Sobolev-type inequalities for a quartic potential on the line

(a) A particle on the line has H = −d²/dx² + V with V = 2x⁴ + |x|³ + |x|/4 (ħ²/2m = 1). E₀ is its lowest energy. Bound E₀ from below by integrals over the classically allowed region.
(b) E₀ is its lowest energy among odd states. The rest is as in (a).

Bounds are rounded outwards (lower ones down, upper ones up), and integrals are rounded up. Gaps and percentages come from the rounded numbers as printed.

(a) The ground state has no node, so work among even states. By symmetry all formulas are written for x > 0.

On the line, a well −v binds with energy at most κ², where κ^(2p − 1) = Cₚ∫vᵖ, C₁ = 1/2, C₂ = 3/16 and C₃ = 5/36 (Keller's sharp form of Sobolev's inequality). V increases, so with μ = V(R) it is at least μ − v, where v = μ − V on |x| < R and 0 elsewhere.

With x = Rs, μ − V = a(1 − s⁴) + b(1 − s³) + k(1 − s), where a = 2R⁴, b = R³ and k = R/4. With Iₚ = ∫vᵖ over (0, R), E₀ ≥ μ − (2CₚIₚ)^(2/(2p − 1)).

I₁ = R(4a/5 + 3b/4 + k/2) = 8R⁵/5 + 3R⁴/4 + R²/8. At R = 0.7, with each term rounded up, that is at most 0.269 + 0.1801 + 0.0613 = 0.5104, so E₀ ≥ 2·0.7⁴ + 0.7³ + (1/4)·0.7 − (0.5104)² > 0.737.

I₂ = R(32a²/45 + 27ab/20 + 14ak/15 + 9b²/14 + 9bk/10 + k²/3) = 128R⁹/45 + 27R⁸/10 + 9R⁷/14 + 7R⁶/15 + 9R⁵/40 + R³/48. At R = 1, with each term rounded up, that is at most 2.845 + 2.7 + 0.643 + 0.467 + 0.225 + 0.021 = 6.901, so E₀ ≥ 2 + 1 + 1/4 − ((3/8)·6.901)^(2/3) > 1.365.

I₃ = R(128a³/195 + 113a²b/60 + 4a²k/3 + 2781ab²/1540 + 31abk/12 + 34ak²/35 + 81b³/140 + 351b²k/280 + 19bk²/20 + k³/4) = 1024R¹³/195 + 113R¹²/15 + 2781R¹¹/770 + 803R¹⁰/420 + 31R⁹/24 + 351R⁸/1120 + 17R⁷/140 + 19R⁶/320 + R⁴/256. At R = 1.2, with each term rounded up, that is at most 56.2 + 67.2 + 26.9 + 11.9 + 6.7 + 1.4 + 0.5 + 0.2 + 0.1 = 171.1, so E₀ ≥ 2·1.2⁴ + 1.2³ + (1/4)·1.2 − ((5/18)·171.1)^(2/5) > 1.489.

Upper bound. The mean energy of any trial state is at least E₀. The state ψ = e^(−a²x²/2) has ⟨xⁿ⁺²⟩/⟨xⁿ⟩ = (n + 1)/(2a²) and ⟨x⟩ = 1/(√π·a), and kinetic energy a²/2. So ⟨H⟩ = a²/2 + 3/(2a⁴) + 1/(√π·a³) + 1/(4√π·a), which has a minimum near a = 1.44, and a = 3/2 gives E₀ ≤ 9/8 + 8/27 + 8/(27√π) + 1/(6√π) < 1.683.

So 1.489 ≤ E₀ ≤ 1.683, a gap of 12% of the zero-point energy. Numerically (uncertified) E₀ ≈ 1.6524. On the same scale the lower bounds 0.737, 1.365 and 1.489 miss it by 55%, 17% and 9.9%, and the upper by 1.9%.

(b) Writing ψ = xf(|x|) makes f a radial function in 3 dimensions, with ∇²f = f″ + 2f′/x and weight x². Below, x stands for |x|.

In the variable ln x, H ≥ μ says that the well x²(μ − V) binds with κ ≤ 1/2. V increases, so for μ = V(R) it is enough that Cₚ∫x^(2p − 1)(μ − V)ᵖ dx over (0, R) is at most (1/2)^(2p − 1).

With x = Rs, μ − V = a(1 − s⁴) + b(1 − s³) + k(1 − s), where a = 2R⁴, b = R³ and k = R/4. Let Iₚ = ∫x^(2p − 1)(μ − V)ᵖ over (0, R).

I₁ = R²(a/3 + 3b/10 + k/6) = 2R⁶/3 + 3R⁵/10 + R³/24. At R = 0.99, with each term rounded up, that is at most 0.6277 + 0.2853 + 0.0405 = 0.9535, within the allowed 1, so E₀ ≥ 2·0.99⁴ + 0.99³ + (1/4)·0.99 > 3.138.

I₂ = R⁴(a²/12 + 45ab/308 + 13ak/180 + 9b²/140 + 9bk/140 + k²/60) = R¹²/3 + 45R¹¹/154 + 9R¹⁰/140 + 13R⁹/360 + 9R⁸/560 + R⁶/960. At R = 0.99, with each term rounded up, that is at most 0.2955 + 0.2617 + 0.0582 + 0.033 + 0.0149 + 0.001 = 0.6643, within the allowed 2/3, so E₀ ≥ 2·0.99⁴ + 0.99³ + (1/4)·0.99 > 3.138.

I₃ = R⁶(8a³/315 + 1532a²b/23205 + 12a²k/385 + 179ab²/3120 + 164abk/3003 + 41ak²/3080 + b³/60 + 131b²k/5460 + 109bk²/9240 + k³/504) = 64R¹⁸/315 + 6128R¹⁷/23205 + 179R¹⁶/1560 + 221R¹⁵/4620 + 82R¹⁴/3003 + 131R¹³/21840 + 41R¹²/24640 + 109R¹¹/147840 + R⁹/32256. At R = 0.9, with each term rounded up, that is at most 0.0305 + 0.0441 + 0.0213 + 0.0099 + 0.0063 + 0.0016 + 0.0005 + 0.0003 + 0.0001 = 0.1146, within the allowed 9/40, so E₀ ≥ 2·0.9⁴ + 0.9³ + (1/4)·0.9 = 11331/5000 > 2.266.

Upper bound. The state f = e^(−a²x²/2) has ⟨xⁿ⁺²⟩/⟨xⁿ⟩ = (n + 3)/(2a²) and ⟨x⟩ = 2/(√π·a), and kinetic energy 3a²/2. So ⟨H⟩ = 3a²/2 + 15/(2a⁴) + 4/(√π·a³) + 1/(2√π·a), which has a minimum near a = 1.55, and a = 3/2 gives E₀ ≤ 27/8 + 40/27 + 32/(27√π) + 1/(3√π) < 5.714.

So 3.138 ≤ E₀ ≤ 5.714, a gap of 46% of the height above the bottom of the well. Numerically (uncertified) E₀ ≈ 5.6425. On the same scale the lower bounds 3.138, 3.138 and 2.266 miss it by 44%, 44% and 60%, and the upper by 1.3%.